A strict-correlation bound on the ground state of two electrons hopping on 12 sites of a triangular lattice

A finite lattice model has two spin-½ electrons, at most two per site. Along two unit vectors at 60°, the sites are A (2,0), B (0,1), C (1,1), D (2,1), E (3,1), F (0,2), G (1,2), H (2,2), J (3,2), K (0,3), L (1,3), M (2,3):

     A
  B C D E
   F G H J
    K L M

The Coulomb pair energy 100/r is rounded to w = 100, 58, 50, 38, 33, 29, 28 at squared distances r² = 1, 3, 4, 7, 9, 12, 13. A pair on one site has w = 150. A neutralizing background, −(1/6)Σ_j w_ij, gives the rounded site energies v = A −129, B −122, C −157, D −162, E −139, F −146, G −172, H −167, J −132, K −138, L −150, M −134. With n_i counting the particles on site i, the Hamiltonian is Ĥ = T + Σ v_i n_i + W, where W is the total repulsion and T hops with amplitude −t = −15 along the bonds AC, AD, BC, BF, CD, CF, CG, DE, DG, DH, EH, EJ, FG, FK, GH, GK, GL, HJ, HL, HM, JM, KL, LM. E₀ is its lowest eigenvalue.

Bounds are rounded outwards (lower ones down, upper ones up). Gaps come from the printed numbers.

The pair energies are
    A   B   C   D   E   F   G   H   J   K   L   M
A 150  58 100 100  58  50  58  50  38  38  38  33
B     150 100  50  33 100  58  38  28  50  38  29
C         150 100  50 100 100  58  38  58  50  38
D             150 100  58 100 100  58  50  58  50
E                 150  38  58 100 100  38  50  58
F                     150 100  50  33 100  58  38
G                         150 100  50 100 100  58
H                             150 100  58 100 100
J                                 150  38  58 100
K                                     150 100  50
L                                         150 100
M                                             150

Upper bounds. Without hopping, the best configuration (list of occupied sites) is CH, with repulsion 58 and site energy −324, so E₀ ≤ −266. A trial vector from diagonalizing 144 states of least |S_z| gives E₀ ≤ −361.78, with ⟨n⟩ = A 0.05, B 0.04, C 0.26, D 0.23, E 0.10, F 0.17, G 0.33, H 0.36, J 0.09, K 0.09, L 0.16, M 0.10 (rounding makes them total 1.98). Gaps are relative to the 95.78 that hopping gains.

Lower bounds. For any potential u, Ĥ = (T + Σ (v_i + u_i) n_i) + (W − Σ u_i n_i). The first part describes free fermions, and is at least the sum of its lowest filled levels, which are rounded down here. The second is classical, and is at least its minimum over the 78 configurations.
1. Take u = 0. The filled levels sum to −2·222.44 = −444.88. The classical minimum is 28, at BJ. So E₀ ≥ −416.88 (gap 58%).
2. Take u = −v, which leaves bare hopping. The filled levels sum to −2·64.22 = −128.44. The classical minimum is 58 − 324 = −266, at CH. So E₀ ≥ −394.44 (gap 34%).
3. Take the mean field of the trial occupations, Σ_{j≠i} w_ij ⟨n_j⟩ + 75⟨n_i⟩, rounded and shifted: u = (10, 0, 35, 50, 23, 25, 60, 48, 11, 23, 37, 16). The filled levels sum to −2·180.77 = −361.54. The classical minimum is 58 − 87 = −29, at DL. So E₀ ≥ −390.54 (gap 30%).
4. Maximize over u, which is Kohn–Sham theory with the strictly correlated functional, and round: u = (8, 2, 22, 34, 8, 14, 47, 33, 0, 13, 21, 8). The filled levels sum to −2·193.67 = −387.34. The classical minimum is 58 − 55 = 3, at AG (tied with BH, CH, DK, DL, EG, FH, GJ and GM). So E₀ ≥ −384.34 (gap 24%).

Before u is rounded, mixtures of the free ground states and of the classical minima share one density, A 0.04, B 0.03, C 0.22, D 0.26, E 0.12, F 0.14, G 0.35, H 0.39, J 0.10, K 0.09, L 0.17, M 0.09 (uncertified). The determinant of the filled levels is itself a trial state, with energy at most −352.7. The gap of 22.56 has two sources: the trial vector lies 6.17 above step 4's sum of levels and 16.39 above its classical minimum. Eight of the vector's likeliest configurations are
configuration | repulsion W | Σu | W − Σu above its minimum | probability
CH | 58 | 55 | 0 | 0.089
GH | 100 | 80 | 17 | 0.072
FH | 50 | 47 | 0 | 0.061
DG | 100 | 81 | 16 | 0.046
CL | 50 | 43 | 4 | 0.038
DH | 100 | 67 | 30 | 0.037
DL | 58 | 55 | 0 | 0.034
CG | 100 | 69 | 28 | 0.032

Changing the hopping, with u optimized anew and each gap relative to that hopping's gain:
t | E₀ ≥, with u = 0 | E₀ ≥, best u | E₀ ≤ | gap
2 | −320.5 | −275.23 | −269.65 | 153%
5 | −338.4 | −299.46 | −285.53 | 71%
15 | −416.9 | −384.34 | −361.78 | 24%
20 | −458.5 | −427.02 | −402.83 | 18%
50 | −712.9 | −683.52 | −655.90 | 7.1%
200 | −1995.9 | −1967.40 | −1937.92 | 1.8%